Relaxation of a shock in a biased exclusion process with up to 2 particles a site

A particle hops from a site with a to a neighbour with b at rate u(a)v(b) times 25/26 to the right and 1/26 to the left, where u(1…2) = 1, 1 and v(0…1) = 3, 1. Detailed balance makes minus the generator similar to a symmetric H = Σhᵢ on the infinite chain. Bound Δ, the infimum of its positive spectrum over finite changes to the empty chain, the full chain and the kink that is empty on the left and full on the right.

All bounds are rounded outwards (lower ones down, upper ones up). The percentage width comes from the printed bounds, as does the percentage after “more than”, which is rounded up.

By occupations, minus the generator has these nonzero blocks on one bond:
01 10: [[3,−3], [−75,75]]/26, eigenvalues 0, 3
02 11 20: [[3,−3,0], [−25,26,−1], [0,−75,75]]/26, characteristic polynomial x(676x² − 2704x + 2103), eigenvalues 0, (52 − √601)/26, (52 + √601)/26
12 21: [[1,−1], [−25,25]]/26, eigenvalues 0, 1
The largest eigenvalue of any block is at most 3. The slowest blocks on two bonds are
012 021 102 111 120 201 210: [[4,−1,−3,0,0,0,0], [−25,28,0,−3,0,0,0], [−75,0,78,−3,0,0,0], [0,−25,−25,52,−1,−1,0], [0,0,0,−75,76,0,−1], [0,0,0,−75,0,78,−3], [0,0,0,0,−25,−75,100]]/26, eigenvalues 0, 0.996, 1.83, 2.79, 2.96, …
022 112 121 202 211 220: [[3,−3,0,0,0,0], [−25,27,−1,−1,0,0], [0,−25,26,0,−1,0], [0,−75,0,78,−3,0], [0,0,−25,−25,51,−1], [0,0,0,0,−75,75]]/26, characteristic polynomial x(338x² − 1690x + 1953)(338x³ − 1690x² + 2391x − 1014), eigenvalues 0, 0.832, 1.23, (65 − √319)/26, 2.94, …
122 212 221: [[1,−1,0], [−25,26,−1], [0,−25,25]]/26, eigenvalues 0, 21/26, 31/26

Upper bounds. A lone particle or hole has the band w(1 − (5/13)cos k), with w = 3 or 1, so Δ ≤ 8/13. A kink's sector has exactly one zero mode, so by min–max the second level of any truncation is at least Δ. The configurations …00122…, …001022…, …002122…, …0010022…, …0011122…, …0022122… give [[4,−3,−1,0,0,0], [−75,81,0,−3,−3,0], [−25,0,29,0,−3,−1], [0,−75,0,81,0,0], [0,−25,−25,0,56,0], [0,0,−25,0,0,29]]/26, whose lowest level is about 0.00141 and whose second is at most 0.902. A droplet, a few particles in the empty chain or holes in the full one, has no zero mode, so its first level counts. It is taken up to translation, at k = 0. Keeping more and more configurations:
sector of | configurations kept | Δ ≤ | seconds, including any abandoned larger truncations
…0022… | 5, 19, 147 | 0.928, 0.722, 0.645 | 0.7
…00122… | 6, 22, 164 | 0.902, 0.719, 0.645 | 0.7
…00200… | 3, 5, 9, 15, 31 | 2.58, 2.56, 2.56, 2.56, 2.56 | 0.05
…002100… | 8, 19, 53, 134, 526 | 2.78, 2.77, 2.77, 2.77, 2.77 | 1
…22022… | 3, 5, 9, 15, 31 | 1.45, 1.33, 1.27, 1.25, 1.24 | 0.04
…220122… | 8, 19, 53, 134, 526 | 2.17, 2.03, 1.94, 1.89, 1.86 | 1

Lower bounds. Let εₘ be the least nonzero level of m consecutive terms with open ends. Terms more than 1 apart commute, so their products are ≥ 0, and ‖h‖ ≤ 3. Squaring the block and adding its translates, as Knabe did, then gives Δ ≥ (mεₘ − 3)/(m − 1). Gosset and Mozgunov's weights j(m + 1 − j) on the terms give (28/27)(ε₆ − 9/28) at m = 6. More flexibly, a semidefinite program makes Σᵢⱼhᵢhⱼ/(m − |i − j|) − γΣhᵢ/m + Y⊗1 − 1⊗Y ≥ 0 on the block, where Y acts on the excited states of m − 1 terms, within each class of strings that they connect. Over all translates Y cancels and only distant products are missing, so H² ≥ γH and Δ ≥ γ.
m | largest matrix | εₘ ≥ | particles in it | Knabe | Gosset–Mozgunov | unknowns in Y | γ | seconds
2 | 7 | 21/26 | 5 | none | none | 5 | 0.615384 | 0.04
3 | 19 | 0.7280 | 7 | none | none | – | not run | <0.01
4 | 51 | 0.6888 | 9 | none | 0.105 | – | not run | 0.02
5 | 141 | 0.6669 | 11 | 0.0836 | 0.260 | – | not run | 0.05
6 | 393 | 0.6534 | 13 | 0.184 | 0.344 | – | not run | 0.4

At m = 2, setting Y = 0 costs under 0.1% of γ.

So 0.615384 ≤ Δ ≤ 8/13, a width of under 0.001% of the upper bound. No kink or droplet has a positive level more than 0.00010% below the lower of the lone particle's and hole's bands.